Ground state of a quantum graph with two independent loops and eight Dirichlet ends

The wires are AB, AD, BC, CE, CJ, DF, EG, EH, FH, GI, IJ, AO, BO, DO, FO, GO, HO, IO, JO of length 1. On each, the Hamiltonian is −d²/dx². At an end marked O, ψ = 0. At the vertices A to J, ψ is continuous and its outgoing slopes add up to zero. Bound the lowest level λ₁.

Bounds are rounded outwards (lower ones down, upper ones up), and the tabulated energies are rounded up. Gaps come from the printed bounds.

The total length is 19, and every point has two routes to O that share no wire, so rearrangement onto an interval gives λ₁ ≥ π²/361 ≥ 0.0273.

The torsion function w solves −w″ = 1. Its vertex values, named after the vertices, obey Σ(own − neighbour's)/ℓ = Σℓ/2, summed over a vertex's wires, of lengths ℓ:

6A − 2B − 2D = 3
−2A + 6B − 2C = 3
−2B + 6C − 2E − 2J = 3
−2A + 6D − 2F = 3
−2C + 6E − 2G − 2H = 3
−2D + 6F − 2H = 3
−2E + 6G − 2I = 3
−2E − 2F + 6H = 3
−2G + 6I − 2J = 3
−2C − 2I + 6J = 3

So (A, B, C, D, E, F, G, H, I, J) = (510, 594, 825, 489, 825, 510, 609, 594, 555, 609)/298.

wire | ℓ | w, with x from the first end | maximum | ∫w | ∫w²
AB | 1 | 255/149 + 233x/298 − x²/2 | 2.017 at x = 233/298 | 1.936 | 3.755
AD | 1 | 255/149 + 64x/149 − x²/2 | 1.804 at x = 64/149 | 1.760 | 3.098
BC | 1 | 297/149 + 190x/149 − x²/2 | 2.768 at C | 2.464 | 6.124
CE | 1 | 825/298 + x/2 − x²/2 | 2.893 at x = 1/2 | 2.852 | 8.134
CJ | 1 | 825/298 − 67x/298 − x²/2 | 2.768 at C | 2.489 | 6.242
DF | 1 | 489/298 + 85x/149 − x²/2 | 1.804 at x = 85/149 | 1.760 | 3.098
EG | 1 | 825/298 − 67x/298 − x²/2 | 2.768 at E | 2.489 | 6.242
EH | 1 | 825/298 − 41x/149 − x²/2 | 2.768 at E | 2.464 | 6.124
FH | 1 | 255/149 + 233x/298 − x²/2 | 2.017 at x = 233/298 | 1.936 | 3.755
GI | 1 | 609/298 + 95x/298 − x²/2 | 2.094 at x = 95/298 | 2.036 | 4.151
IJ | 1 | 555/298 + 203x/298 − x²/2 | 2.094 at x = 203/298 | 2.036 | 4.151
AO | 1 | 255/149 − 361x/298 − x²/2 | 1.711 at A | 0.939 | 1.127
BO | 1 | 297/149 − 445x/298 − x²/2 | 1.993 at B | 1.080 | 1.499
DO | 1 | 489/298 − 170x/149 − x²/2 | 1.641 at D | 0.904 | 1.043
FO | 1 | 255/149 − 361x/298 − x²/2 | 1.711 at F | 0.939 | 1.127
GO | 1 | 609/298 − 230x/149 − x²/2 | 2.044 at G | 1.105 | 1.571
HO | 1 | 297/149 − 445x/298 − x²/2 | 1.993 at H | 1.080 | 1.499
IO | 1 | 555/298 − 203x/149 − x²/2 | 1.862 at I | 1.015 | 1.320
JO | 1 | 609/298 − 230x/149 − x²/2 | 2.044 at J | 1.105 | 1.571

For a positive function, the least value of −w″/w is a lower bound (Barta), so λ₁ ≥ 1/max w ≥ 0.3456. As a trial state, w gives λ₁ ≤ ∫w/∫w² ≈ 32.39/65.63, at most 0.4936.

Grounding one more vertex (ψ = 0 there) gives a lowest level of at most λ₂. The new torsion function peaks at 2.637 for A, 2.310 for B, 1.5946 for C, 2.722 for D, 1.5946 for E, 2.637 for F, 2.209 for G, 2.310 for H, 2.408 for I and 2.209 for J. With C grounded it has A = 105/82, B = 38/41, D = 58/41, E = 60/41, F = 60/41, G = 58/41, H = 121/82, I = 105/82, J = 38/41 and peaks on EH and on FH, so Barta gives λ₂ ≥ 0.627.

With more digits, the energy of w is 32.3887/65.6289 ≈ 0.49351, and its variance is 19/65.6289 − 0.49351² ≈ 0.04595. Temple's bound is 0.49351 − 0.04595/(0.627 − 0.49351), so λ₁ ≥ 0.1492, no better than Barta's 0.3456. Each further step solves −v″ = w and replaces w by v. The table gives its energy and variance, and Temple's bound both with λ₂ ≥ 0.627 and with λ₂ ≥ 0.975, which an exact count of levels proves.

step | upper | variance | lower, with 0.627 | with 0.975 | smaller gap/upper | time so far
1 | 0.49352 | 0.04595 | 0.1492 | 0.3980 | 19% | <1 ms
2 | 0.4807 | 0.00143 | 0.4709 | 0.4778 | 0.60% | 3 ms
3 | 0.47903 | 0.00024 | 0.47740 | 0.47854 | 0.10% | 6 ms
4 | 0.478698 | 5.014×10⁻⁵ | 0.47835 | 0.47859 | 0.023% | 10 ms